A Delsarte–Yudin test of the harmonic frame {0, 1, 6, 17} modulo 24 as a ground state of 1/r² on ℂP³

N = 24 pure states of a system with 4 levels act as classical particles. Unit vectors x and y have the distance r = √(1 − |⟨x,y⟩|²). The energy E sums 1/r² over all 276 pairs, and E₀ is its minimum. The candidate is the states with amplitudes ω^(ja)/√4, where ω = exp(2πi/24), a runs over 0, 1, 6, 17, and j = 0, …, 23.

Bounds are rounded outwards (lower ones down, upper ones up). Unlike other decimals, differences from a bound (also as percentages) use its printed value, and shares of the slack are rounded so that they add up.

Among the a, the differences 1, 2, …, 12 modulo 24 occur 1, 0, 0, 0, 1, 1, 1, 1, 0, 0, 1, 0 times. So |Σ ω^(ja)|² = 3, 1, 6, 9, 3, 4, 3, 1, 6, 1, 3, 0 for j = 1, …, 12, and dividing by 16 gives the squared overlaps.

With t = |⟨x,y⟩|², a pair has f(t) = 1/(1 − t). The zonal polynomials of ℂP³ are P₁ = (4t − 1)/3, P₂ = (15t² − 10t + 1)/6, P₃ = (56t³ − 63t² + 18t − 1)/10, … Decimals are calculated from unrounded values, and then rounded.
t | partners n | f | P₁ | P₂ | P₃
0 | 1 | 1 | −1/3 | 1/6 | −1/10
1/16 | 6 | 16/15 | −1/4 | 37/512 | −11/1024
3/16 | 8 | 16/13 | −1/12 | −89/1536 | 271/5120
1/4 | 2 | 4/3 | 0 | −3/32 | 7/160
3/8 | 4 | 8/5 | 1/6 | −41/384 | −1/64
9/16 | 2 | 16/7 | 5/12 | 31/1536 | −431/5120
So E/N = ½ Σ n f = 42157/2730. The candidate's structure factors S_k = 1 + Σ n P_k are S₁ = 0, S₂ = 9/16, S₃ = 357/320, so it's a 1-design. Any configuration's S_k are sums of squares, and for h = Σ c_k P_k,
2E/N = 24c₀ − h(1) + Σ n (f − h) + Σ_(k≥1) c_k S_k.
A bound needs h ≤ f and c₁, c₂, … ≥ 0.

In an ideal 2-design, the 23 partners would have Σt = 5, Σt² = 7/5. Radau quadrature puts them at 0 and the root of 25t − 7, with weights 5.14, 17.86. The divided differences of f at 0, 7/25, 7/25 are
order 0: 1, 25/18, 25/18
order 1: 25/18, 625/324
order 2: 625/324
Newton's products expand as
t = 1/4 + (3/4) P₁
t(t − 7/25) = 3/100 + (29/100) P₁ + (2/5) P₂
So h = 607/432 + (2075/1296) P₁ + (125/162) P₂. The slack f − h = (625/324)t(t − 7/25)²/(1 − t) is nonnegative on [0, 1). Hence E₀/N ≥ (24c₀ − h(1))/2 = (24 × 607/432 − 34/9)/2, and
14.972 ≤ E₀/N ≤ 15.443.

These bounds differ by 0.471, which is 26% of the 1.81 saved over random positions. Of the slack, 3.9% comes from t = 1/16, 3.2% from t = 3/16, 0.1% from t = 1/4, 4.5% from t = 3/8, 42.1% from t = 9/16 and 46.2% from S₂. The candidate is not a ground state: numerical descent reaches a verified E/N ≤ 14.996, which is below the candidate's E/N by 0.446, or 95% of the gap. So 14.972 ≤ E₀/N ≤ 14.996.

Lower degrees give 14.69 (degree 1, contacts at 0.217).